A bulk donor with Rashba coupling, in an in-plane Zeeman field

In effective atomic units, H = ½p² + 0.6(σ_xp_y − σ_yp_x) − σ_x − 1/r, with Pauli matrices σ. Enclose E, the lowest level with odd parity under x → −x combined with σ_x and even parity in z, in the 3D continuum.

Bounds are rounded outwards (lower ones down, upper ones up). Gaps and percentages come from the printed numbers.

Without the attraction, H₀ has the lowest band ½p² − √((0.6p_y − 1)² + (0.6p_x)²). At its minimum the spin lies along the field, and the energy is E₀ = −0.6²/2 − 1 = −1.18. Below, a label (m, spin) stands for its normalized projection on the mirror sector, so that m = 0 with ↑ has the spinor (|↑⟩ − |↓⟩)/√2.

Absorbing the coupling into a matrix gauge field costs at most (0.36 + 0.36)/2, so the diamagnetic inequality gives E ≥ −0.5 − 0.36 − 1 = −1.86. Giving 0.31p² to the attraction puts its lowest level in this sector, n = 1, at −0.5/0.62. Then the band of H₀ − 0.31p² starts at −0.6²/0.76 − 1 = −28/19. Together, E ≥ −2.2802. From above, the trial function e^(−λr) with nℓ, m, spin = 1s, 0, ↑ has ⟨H⟩ = 0.5λ² − λ + 1, and λ = 1 gives E ≤ 0.5.

To prove E ≥ ε, show that H − ε has no negative eigenvalue. For a share t of the kinetic energy, write H − ε = [t(p² + λ²)/2 − 1/r] + W. The bracket is diagonal in the Sturmians, which are Coulomb functions with the common exponent λ and ⟨1/r⟩ = 1. Its entries are tλn − 1, with n = radial nodes + ℓ + 1, so only the first few are negative. If W ≥ 0, then W ≥ WP(PWP)⁻¹PW for any projector P (Aronszajn), and with P on a few Sturmians that leaves a finite matrix. For one function φ, with w = ⟨s, Wφ⟩ on each Sturmian s, the determinant changes sign, so that one negative eigenvalue is lifted, if ⟨φ, Wφ⟩ + Σw²/(tλn − 1) < 0. Sturmians left out of a table have w = 0.

Take t = 0.45, λ = 1.3 and ε = −1.71. Then the band of H₀ − 0.225p² starts at −0.6²/1.1 − 1 = −73/55. That is at least ε + tλ²/2 = −1.32975, so W ≥ 0. For the single Sturmian φ with nℓ, m, spin = 1s, 0, ↑,
  Wφ = [0.715/r + 0.865 + 0.6(σ_xp_y − σ_yp_x) − σ_x]φ.
The table has each operator's element between s and φ at λ = 1. By scaling, w is their sum with the weights 0.865/1.3 ≈ 0.66538, 0.6 and −1/1.3 ≈ −0.76923, plus 0.715 for s = φ.
s (nℓ, m, spin) | overlap | σ_xp_y − σ_yp_x | σ_x | w | tλn − 1 | w²/(tλn − 1)
1s, 0, ↑ | 1 | 0 | −1 | 2.150 | −0.415 | −11.14
2s, 0, ↑ | −√2/2 | 0 | √2/2 | −1.014 | 0.17 | 6.048
2p, 1, ↓ | 0 | −1 | 0 | −0.6000 | 0.17 | 2.118
The last column and ⟨φ, Wφ⟩ = 2.150 add up to −0.82 < 0. That lifts the bracket's only negative entry, so E ≥ −1.71.

Now P takes all Sturmians with n ≤ N. The upper bound is Rayleigh–Ritz's in the same shells, with its own λ, and both are checked in interval arithmetic.
N | functions | λ | t | lower | upper | gap/binding | seconds, given λ
1 | 1 | 1.3 | 0.45 | −1.71 | 0.5 | 15 | 0.009
2 | 4 | 1.1 | 0.37 | −1.51 | −1.14 | 2.4 | 0.01
3 | 10 | 1.1 | 0.28 | −1.424 | −1.268 | 1.0 | 0.009
5 | 35 | 0.8 | 0.29 | −1.351 | −1.3244 | 0.18 | 0.01
7 | 84 | 0.8 | 0.27 | −1.3330 | −1.33099 | 0.013 | 0.02
10 | 220 | 0.8 | 0.26 | −1.331696 | −1.331663 | 2.2e-4 | 0.07
14 | 560 | 0.8 | 0.26 | −1.331676969 | −1.331676879 | 5.9e-7 | 0.5
The binding energy obeys 0.151676879 ≤ E₀ − E ≤ 0.151676969, and relative gaps use its lower end. The earlier lower bounds fall short of the best upper one by 348% (diamagnetic inequality), 625% (shared kinetic energy) and 249% (one-function projection).

Perturbation theory from −1/2 adds 1 at first order, and −0.36 (ℓ = 1) at second order. Its total, 0.14, is above the best upper bound by 970% of the binding energy.

Keeping only the lowest angular momenta, at N = 10 and the same λ, with t searched afresh:
max ℓ | its weight in ψ at N = 14 (uncertified) | lower | upper
0 | 0.0073 | −1.73 | 0.5
1 | 0.3506 | −1.51 | −1.14
2 | 0.3574 | −1.422 | −1.272
3 | 0.1848 | −1.372 | −1.312
4 | 0.0697 | −1.347 | −1.3258

The best Ritz function's moments (uncertified), with the first trial's in brackets, are ⟨1/r⟩ ≈ 0.309 (1.00), ⟨r⟩ ≈ 4.11 (1.50), ⟨σ_xp_y − σ_yp_x⟩ ≈ −0.681 (0) and ⟨σ_x⟩ ≈ 0.973 (−1.00).

Varying a factor on the coupling:
factor | E₀ | binding at least | at most
0.3 | −1.016 | 0.12761 | 0.12762
0.7 | −1.088 | 0.13868 | 0.13869
1 | −1.18 | 0.15167 | 0.15168
1.4 | −1.3528 | 0.17348 | 0.17353

The sector's lowest level of H + gσ_x is concave in g, and its slope is the mean ⟨σ_x⟩. So the chords between lower bounds at ±g and E ≤ −1.331676879 enclose that mean.
g | lower at g | lower at −g | mean ≥ | ≤
0.3 | −1.043677379 | −1.625466308 | 0.959 | 0.980
0.03 | −1.302519279 | −1.360886229 | 0.9719 | 0.9737
0.003 | −1.328758796 | −1.334595658 | 0.97269 | 0.97293